Bounds on the spin states of two spin-1/2 ions joined by a ligand at 90°

The cluster has four orbitals and six electrons, with model parameters in eV:
- ions A and B: orbital d₁ at ε = −6; U = 8
- ligand L: orbitals x and y at ε = −6; U = 3, J = 0.6
Each atom has Σ εᵢnᵢ + U Σ nᵢ↑nᵢ↓, plus Kanamori's (U − 5J/2)nᵢnⱼ − 2J Sᵢ·Sⱼ + J(c†ᵢ↑c†ᵢ↓cⱼ↓cⱼ↑ + h.c.) for each pair of its orbitals. The hopping −t Σσ (c†ᵢσ cⱼσ + h.c.) has t = 0.71 for A(d₁)–L(x), A(d₁)–L(y) and B(d₁)–L(y); t = −0.71 for B(d₁)–L(x); t = −0.1 for A(d₁)–B(d₁).

E(S) is this finite model's lowest energy with total spin S, measured from −24 eV, the rounded minimum without hopping. Which spin is lowest, and how much of the Hilbert space does a proof need?

Bounds are rounded outwards (lower ones down, upper ones up, after a tiny safety margin that can shift even round values). Differences and percentages come from the printed numbers.

Write n(s) for an atom with n electrons and spin s. The atomic multiplets used below are
- A and B: 0(0) at 0; 1(1/2) at −6; 2(0) at −4
- L: 2(1) at −10.8; 2(0) at −9.6 and −8.4; 3(1/2) at −12; 4(0) at −12

Sort the states of spin S into classes by the multiplet on each atom, merging classes that differ by a symmetry of the bond pattern. If a state's parts have lengths xₖ, then ⟨H⟩ ≥ Σ fₖxₖ² − 2Σ τₖₗxₖxₗ, where fₖ is class k's atomic energy and τₖₗ, for l < k, is the norm of the hopping between two classes. So this comparison matrix's lowest eigenvalue bounds E(S) from below. The matrix has five classes for S = 0 and three classes for S = 1. Hopping within a class lowers f by the amount shown.

class | A L B | f | τ to earlier rows, S = 0 | τ to earlier rows, S = 1 | x² at the bound, S = 1 | true weight
1 | 1(1/2) 4(0) 1(1/2) | 0 | – | – | 0.731 | 0.742
2 | 2(0) 3(1/2) 1(1/2) | 2 | 1.42 to 1, 0.100 within | 1.42 to 1, 0.100 within | 0.255 | 0.244
3 | 2(0) 2(1) 2(0) | 5.2 | no such state | 1.42 to 2 | 0.014 | 0.014
4 | 2(0) 2(0) 2(0) | 6.4 | 1.42 to 2 | no such state | – | –
5 | 2(0) 2(0) 2(0) | 7.6 | 1.42 to 2 | no such state | – | –
6 | 2(0) 4(0) 0(0) | 8 | 0.200 to 1, 1.42 to 2 | no such state | – | –

With their entries unrounded, the matrices' lowest eigenvalues are at least −0.9839 and −0.8386. Next, keep all states below a cut in f. Alone they give an upper bound. Keeping their coupling to the rest, whose own block is replaced by floors from its comparison matrix, gives a lower bound. For S = 1 the cuts keep 1, 5 and 6 of 6 states. The last row is a verified diagonalization, and the others took 0.04 s in all.

method | E(0) | E(1)
classes by charge alone | ≥ −0.9156 | ≥ −0.8386
classes by multiplet | ≥ −0.9839 | ≥ −0.8386
cut at 1 eV | [−0.984, 0.001] | [−0.839, 0.001]
cut at 3 eV | [−0.8061, −0.7375] | [−0.8145, −0.7375]
cut at 6 eV | [−0.8061, −0.7375] | [−0.8145, −0.8144]
all states | [−0.80608, −0.80607] | [−0.81449, −0.81448]

For S = 1 the multiplet bound misses the last row's upper end by 0.02412 eV, or 3.0% of |E(1)|, which measures the gain from hopping. Making the true state's couplings between classes all negative changes nothing, so the slack comes from its parts not attaining the norms and floors. Finer classes needn't help: for S = 0, splitting the charge classes by multiplet lowers the bound. The ground state is a triplet, and the singlet is 8.40 to 8.42 meV higher. Given its upper bound, the rows down to the cut at 3 eV already exclude the other spin shown. Comparing the bounds by multiplet with each other would wrongly favour S = 0.

With every hopping scaled, the bound by multiplet and a numerical eigenvector give these brackets.

factor | E(0) | E(1) | width/|E(1)|
0.25 | [−0.0645, −0.0620] | [−0.06259, −0.06184] | 1.2%
0.5 | [−0.259, −0.234] | [−0.2404, −0.2353] | 2.2%
1.5 | [−2.015, −1.546] | [−1.619, −1.568] | 3.3%
2 | [−3.212, −2.375] | [−2.490, −2.412] | 3.2%